The saturation field of the spin-3/2 XXZ J₁–J₂ chain with single-ion anisotropy

Each site n ∈ ℤ has a spin Sₙ of length 3/2 (ħ = 1), and

H = H₀ − h Sᶻ_total, with H₀ = Σₙ [−(SˣₙSˣₙ₊₁ + SʸₙSʸₙ₊₁) − 2 SᶻₙSᶻₙ₊₁ + 2 (SˣₙSˣₙ₊₂ + SʸₙSʸₙ₊₂) + 4 SᶻₙSᶻₙ₊₂ + 0.5 (Sᶻₙ)²].

Bracket h_sat, the least h at which the polarized state is a ground state.

Bounds and percentage ranges are rounded outwards (lower ends down, upper ends up), sometimes with a tiny safety margin. Excesses come from the printed numbers.

The polarized state has ⟨H₀⟩ = −2 × 9/4 + 4 × 9/4 + 0.5 × 9/4 = 5.625 per site. A magnon (one spin lowered by a step) of momentum k costs h + T(k), with T(k) = −7 − 3 cos k + 6 cos 2k.

With u = cos k, h + T = h + 12u² − 3u − 13. This is h − 4 at k = 0 and h + 2 at k = π. Over all k, the largest root in h occurs at cos k = 1/8. Below it a magnon lowers the energy, so h_sat ≥ h₁ = 13.1875, where h + T = 12(u − 0.125)².

For each spin let ν = s − Sᶻ and β = S⁺/√(2s). Then, summing the quadratic form over sites, H = const + β†(h + T)β + V, with

V = Σₙ [−2 νₙνₙ₊₁ + 4 νₙνₙ₊₂ + (h − 5.5) νₙ(νₙ − 1)/3].

At h = 13.1875, with |A|² = A†A, β†(h + T)β = Σₙ [(1/16) |4S⁺ₙ − S⁺ₙ₊₁ + 4S⁺ₙ₊₂|²]. Magnons attract through νₙνₙ₊₁, so h₁ might not suffice.

N magnons that change H₀ by E prove h_sat ≥ −E/N. A site named twice is lowered twice. On Bloch sums of the magnon pairs S₁S₂, S₁S₄, S₁S₆ and S₁S₈ with momentum π, H₀ changes by [[−22, 6, 0, 0], [6, −14, 6, 0], [0, 6, −14, 6], [0, 0, 6, −14]], with lowest level at most −26.2748, so h_sat ≥ 13.1374, not yet above h₁. Each row below limits the span from the first magnon to the last, in sites, which cramps the larger N.

N | greatest span | states | momentum | mean span | h_sat ≥ | above h₁?
2 | 48 | 49 | π | 3.6 | 13.2499 | yes
3 | 24 | 325 | 0.56π | 12.2 | 13.1794 | no
4 | 12 | 454 | 0 | 8.0 | 12.7983 | no
5 | 8 | 478 | 0.38π | 5.9 | 11.7624 | no
6 | 6 | 392 | π | 4.5 | 10.7590 | no

The two magnons favour S₁S₂ (44%), S₁S₄ (25%) and S₁S₆ (14%), with the rest spread over other configurations.

From above, H is the sum of the translates of

K = −(1/2) (Sˣ₁Sˣ₂ + Sʸ₁Sʸ₂ + Sˣ₂Sˣ₃ + Sʸ₂Sʸ₃) − Sᶻ₁Sᶻ₂ − Sᶻ₂Sᶻ₃ + 2 (Sˣ₁Sˣ₃ + Sʸ₁Sʸ₃) + 4 Sᶻ₁Sᶻ₃ + (1/6) [(Sᶻ₁)² + (Sᶻ₂)² + (Sᶻ₃)²] − h[(1/3) (Sᶻ₁ + Sᶻ₂ + Sᶻ₃)],

whose polarized state lies below all its states with 1, 2, 3 and 4 magnons beyond h ≈ 23.50000, 19.098, 15.276 and 11.714 respectively (no larger number needs more than the highest of these), so h_sat ≤ 23.50001. Longer runs of sites, and added terms that cancel between translates, give these upper bounds:

cluster | equal shares | best terms added | excess over 13.2499 | time
S₁S₂S₃ | 23.50001 | 14.00001 | 5.7% | 0.1 s
S₁…S₄ | 14.545 | 14.00001 | 5.7% | 0.2 s

So 13.2499 ≤ h_sat ≤ 14.00001, which exceeds h₁ by 0.47 to 6.17%. The lower bound comes from the row with N = 2 and greatest span 48, and the upper from the row S₁S₂S₃, by separate certificates that are not printed.

With coupling g on (Sᶻₙ)², and 2, 3 and 4 magnons kept within spans of only 32, 16 and 10 sites, which can understate or hide their binding:

g | h₁ | reached at | from 2 to 4 magnons | best upper bound on S₁…S₄
0.25 | 12.6875 | cos k = 1/8 | 12.7499 (N = 2) | 13.5001
0.75 | 13.6875 | cos k = 1/8 | 13.7499 (N = 2) | 14.5001
1 | 14.1875 | cos k = 1/8 | 14.2499 (N = 2) | 15.0001
1.5 | 15.1875 | cos k = 1/8 | 15.2499 (N = 2) | 16.0001
2 | 16.1875 | cos k = 1/8 | 16.2499 (N = 2) | 17.0001